Onsager's lower bound for Cf¹⁰⁺

The californium ion Cf¹⁰⁺ has 88 electrons and a fixed nucleus, with H = Σᵢ(−½∇ᵢ² − 98/rᵢ) + W (continuum, nonrelativistic, atomic units), where W sums 1/rᵢⱼ over 3828 pairs. Bound its lowest energy E by replacing W with a one-electron potential.

Bounds are rounded outwards (lower ones down, upper ones up). Gaps and percentages come from the printed numbers.

The Hartree–Fock determinant [Xe] 4f¹⁴ 5d¹⁰ 5f⁸ 6s² ⁷F gives E ≤ −29791. Its repulsion, 10640, is a spherical Hartree energy of 11114 less X = 474 for exchange and self-interaction. Dropping W leaves hydrogenic shells with 2, 8, 18, 32 and 28 electrons, so E ≥ −98²(2/2 + 8/8 + 18/18 + 32/32 + 28/50) ≥ −43795.

Smear each electron into a unit cloud ∝ exp(−|x − xᵢ|²/s²). By Newton's theorem two clouds repel by at most 1/rᵢⱼ, and the 88 clouds minus any screening charge σ have positive Coulomb energy, a square that we drop. If σ is a sum of Gaussians with charges q and radii a,

W ≥ Σᵢu(rᵢ) − D,  u(r) = Σq erf(r/√(a² + s²))/r − 1/(√(2π)s),  D = ΣΣqq′/√(π(a² + a′²)).

The electrons are now independent, so E is at least the sum of the 88 lowest levels of −½∇² − 98/r + u, less D. One Gaussian, with q = 69, a = 0.2 and s = 0.053, makes u = 69 erf(r/√0.042809)/r − 1/(0.053√(2π)) and D = 69²/(0.2√(2π)) ≤ 9496.83. Sturm counts bound the levels from below, per electron: 1s² −4434.15, 2s² −844.06, 2p⁶ −840.62, 3s² −220.18, 3p⁶ −214.01, 3d¹⁰ −200.84, 4s² −71.65, 4p⁶ −66.79, 4d¹⁰ −56.35, 5s² −39.85, 4f¹⁴ −38.95, 5p⁶ −37.84, 5d¹⁰ −33.83, 5f¹⁰ −27.66, so E ≥ −21907.44 − 9496.83 ≥ −31405.

Mean radii run from 0.015 to 1.4, so let each electron take, at each r, the allowed s that makes u largest. Each row refits the parameters (the first four rows start from the later ones), and its gap is measured from −29791.

Gaussians in σ | total charge | allowed widths | E ≥ | gap | gap/X | seconds
1 | 69 | 0.053 | −31405 | 1614 | 3.41 | 0.6
5 | 87.4 | 0.041 | −30781 | 990 | 2.09 | 1
4 | 87.6 | 0.025, 0.087 | −30434 | 643 | 1.36 | 2
5 | 87.1 | 0.019, 0.048, 0.13 | −30347 | 556 | 1.17 | 2
1 | 68.2 | all | −31119 | 1328 | 2.80 | 0.5
2 | 80 | all | −30368 | 577 | 1.22 | 0.6
3 | 86.1 | all | −30269 | 478 | 1.01 | 2
4 | 87.5 | all | −30253 | 462 | 0.975 | 2
5 | 87.4 | all | −30251 | 460 | 0.970 | 3

Of the first row's gap, more Gaussians alone remove 39%, free widths alone 18%, and both 71%.

With the single width 0.041, (q, a) = (0.7, 0.042), (5.2, 0.051), (14.9, 0.097), (36.3, 0.25), (30.3, 0.74) gives D ≤ 10465.49 and, per electron, the lower bounds 1s² −4345.35, 2s² −786.30, 2p⁶ −774.76, 3s² −209.56, 3p⁶ −199.99, 3d¹⁰ −178.34, 4s² −64.58, 4p⁶ −59.62, 4d¹⁰ −49.33, 4f¹⁴ −34.23, 5s² −25.70, 5p⁶ −23.63, 5d¹⁰ −19.70, 6s² −15.64, 6p⁶ −14.96, 5f² −14.94, so E ≥ −20314.82 − 10465.49 ≥ −30781.

The last row's (q, a) = (1.5, 0.014), (5.4, 0.04), (14.9, 0.098), (33.8, 0.25), (31.8, 0.67) gives D ≤ 11024.86 (the unrounded sum of self-energies near 64.1, 291, 904, 1823, 602 and cross terms near 216, 255, 228, 80.3, 858, 813, 289, 2116, 790, 1696). At a few radii, with one term for each Gaussian and the smeared electron's self-energy last, adding the terms as rounded:

r | best s | u(r) | screened charge 98 − ru
0.01 | 0.011 | 86 + 144 + 170 + 152 + 54 − 36 = 570 | 92.3
0.03 | 0.016 | 48 + 122 + 164 + 152 + 54 − 25 = 515 | 82.6
0.1 | 0.035 | 15.0 + 53.6 + 123.1 + 143.5 + 53.1 − 11.4 = 376.9 | 60.3
0.3 | 0.083 | 5.0 + 18.0 + 49.6 + 100.6 + 49.8 − 4.8 = 218.2 | 32.5
1 | 0.30 | 1.50 + 5.40 + 14.90 + 33.79 + 30.08 − 1.33 = 84.34 | 13.7
3 | 1.2 | 0.50 + 1.80 + 4.96 + 11.26 + 10.58 − 0.33 = 28.77 | 11.7

Its lowest levels, beside those of the bare nucleus:

subshell | electrons | −98²/2n² | level ≥ | running sum
1s | 2 | −4802 | −4247.90 | −8495.80
2s | 2 | −1201 | −756.38 | −10008.56
2p | 6 | −1201 | −735.65 | −14422.46
3s | 2 | −534 | −200.93 | −14824.32
3p | 6 | −534 | −190.18 | −15965.40
3d | 10 | −534 | −169.48 | −17660.20
4s | 2 | −300 | −57.51 | −17775.22
4p | 6 | −300 | −52.34 | −18089.26
4d | 10 | −300 | −42.48 | −18514.06
4f | 14 | −300 | −28.70 | −18915.86
5s | 2 | −192 | −17.50 | −18950.86
5p | 6 | −192 | −15.36 | −19043.02
5d | 10 | −192 | −11.48 | −19157.82
6s | 2 | −133 | −6.99 | −19171.80
5f | 8 | −192 | −6.75 | −19225.80

So E ≥ −19225.80 − 11024.86 ≥ −30251, and the gap of 460 is 1.5% of the upper bound's size and 4.3% of the repulsion. Deleting each Gaussian in turn, without refitting, costs 65, 389, 1362, 2548 and 711.

Evaluating each step in the determinant splits the gap (uncertified):

source | first row | last row
smearing | 647 | 199
square: clouds about their spherical mean | 370 | 255
square: that mean minus σ | 498 | 2
the rest: orbital relaxation, mesh and rounding | 99 | 4

The hole energy, u minus the potential of σ, stands in for exchange. Per electron:

orbital | ⟨r⟩ | s there | exchange | hole energy | ratio
1s | 0.015 | 0.012 | −34.6 | −52.7 | 1.5
2s | 0.064 | 0.026 | −14.6 | −25.3 | 1.7
2p | 0.054 | 0.023 | −14.5 | −28.0 | 1.9
3s | 0.16 | 0.050 | −7.59 | −13.7 | 1.8
3p | 0.15 | 0.047 | −7.46 | −14.4 | 1.9
3d | 0.13 | 0.042 | −7.32 | −15.3 | 2.1
4s | 0.34 | 0.093 | −4.14 | −7.54 | 1.8
4p | 0.33 | 0.090 | −3.98 | −7.66 | 1.9
4d | 0.33 | 0.090 | −3.72 | −7.71 | 2.1
4f | 0.31 | 0.085 | −3.33 | −7.66 | 2.3
5s | 0.68 | 0.20 | −1.96 | −3.72 | 1.9
5p | 0.71 | 0.20 | −1.80 | −3.60 | 2.0
5d | 0.77 | 0.22 | −1.50 | −3.32 | 2.2
5f | 0.94 | 0.28 | −1.11 | −2.63 | 2.4
6s | 1.4 | 0.47 | −0.536 | −1.54 | 2.9

Summed over the determinant's electrons, hole energies overshoot exchange by 36, 102, 134, 129, 45 and 2.0 in shells n = 1, 2, 3, 4, 5 and 6. The gap is 76 times the 5f orbital's binding energy, 6.08, far too coarse for ionization energies.